A lower bound worked in full for diazirine (CH₂N₂), (4e, 3o)

The model geometry is C2v, with these bond lengths in Å: each C–N 1.46; N1–N2 1.22; each C–H 1.09. Angle: H1–C–N1 118°. Dihedral: H1–C–N1–N2 about −104°. H is the Coulomb Hamiltonian of 4 electrons in the 3 natural orbitals of a ¹A₁ CASSCF/cc-pVDZ solution, with 9 inner orbitals (6 a₁, 2 b₁, 1 b₂) kept full.

Orbitals (C2v labels; main atomic weights):
1 (b₁): mixed; N 2s 65%, N 2p 35%
2 (b₂): mixed; N 2p 96%
3 (a₂): mixed; N 2p 100%

With E_pq = Σ_σ a†_pσ a_qσ, and leaving out the constant energy of the nuclei and inner orbitals, H = Σ h_pq E_pq + ½ Σ (pq|rs)(E_pq E_rs − δ_qr E_ps). The integrals below, rounded to whole millihartrees (mEh), define this finite model, whose lower bounds say nothing about the continuum. Those not related to them by permutation symmetry are zero.
h₁₁ = −2201, h₂₂ = −1993, h₃₃ = −1716
(11|11) = 534, (22|22) = 540, (33|33) = 599, (11|22) = 478, (11|33) = 523, (22|33) = 556
(12|12) = 43, (13|13) = 76, (23|23) = 178

Enclose its lowest singlet energy E by a trial state and a certificate short enough to check.

Energy bounds are rounded outwards (lower ones down, upper ones up), and floors on eigenvalues are rounded down. Gaps come from the printed energies.

The determinant Φ with occupations |220⟩ has E₀ = 2h₁₁ + 2h₂₂ + (11|11) + (22|22) + 4(11|22) − 2(12|12) = −5488. These orthogonal functions have its spin:
E₃₂²Φ/2, with coupling to Φ (23|23) = 178, lies −2h₂₂ + 2h₃₃ − (22|22) + (33|33) − 4(11|22) + 4(11|33) + 2(12|12) − 2(13|13) = 727 above it
E₃₁²Φ/2, with coupling to Φ (13|13) = 76, lies −2h₁₁ + 2h₃₃ − (11|11) + (33|33) − 4(11|22) + 4(22|33) + 2(12|12) − 2(23|23) = 1077 above it
On Φ and these, H − E₀ has the lower triangle [0; 178, 727; 76, 43, 1077]. The coefficients 1, −0.23, −0.06 give E ≤ −5488 − 47.4777/1.0565 ≤ −5532.93. Full CI, which is numerically exact, gives E ≤ −5532.945, so the correlation energy E₀ − E is 44.945 mEh.

On 4 electrons, H is a sum over pairs of K = (h + h′)/3 + v, where h and h′ act on the pair's two electrons and v is their repulsion. A singlet has on average 3 singlet and 3 triplet pairs. Each costs at least K's lowest eigenvalue for its spin (the D condition). The normalized pair 11 has 2×(−2201)/3 + 534 = −933.3, and 12 has (−2201 − 1993)/3 + 478 ± 43. Here are K's blocks, as rounded lower triangles, each with a floor on its eigenvalues that was proved by exact elimination.
Singlet 11, 22, 33: [−933.3; 43.0, −788.7; 76.0, 178.0, −545.0] ≥ −948.8
Singlet 12: −877.0
Singlet 13: at least −706.7
Singlet 23: at least −502.4
Triplet 12: −963.0
Triplet 13: at least −858.7
Triplet 23: at least −858.4
So E ≥ −3×948.8 − 3×963.0 = −5735.4, a gap of 450% of the correlation energy.

Holes give the Q condition. The full shell has the Fock elements F₁₁ = −2201 + 534 + 2×478 − 43 + 2×523 − 76 = 216, F₂₂ = −1993 + 540 + 2×478 − 43 + 2×556 − 178 = 394 and F₃₃ = −1716 + 599 + 2×523 − 76 + 2×556 − 178 = 787, and the energy tr(h + F) = −4513. Its 2 holes have −F for h and the same repulsion, and form one singlet pair.
Singlet 11, 22, 33: [102.00; 43.00, −248.00; 76.00, 178.00, −975.00] ≥ −1019.95
Singlet 12: −89.00
Singlet 13: −404.00
Singlet 23: −447.00
So E ≥ −4513 − 1019.95 = −5532.95, which is exact but for rounding, since any state of one pair is allowed.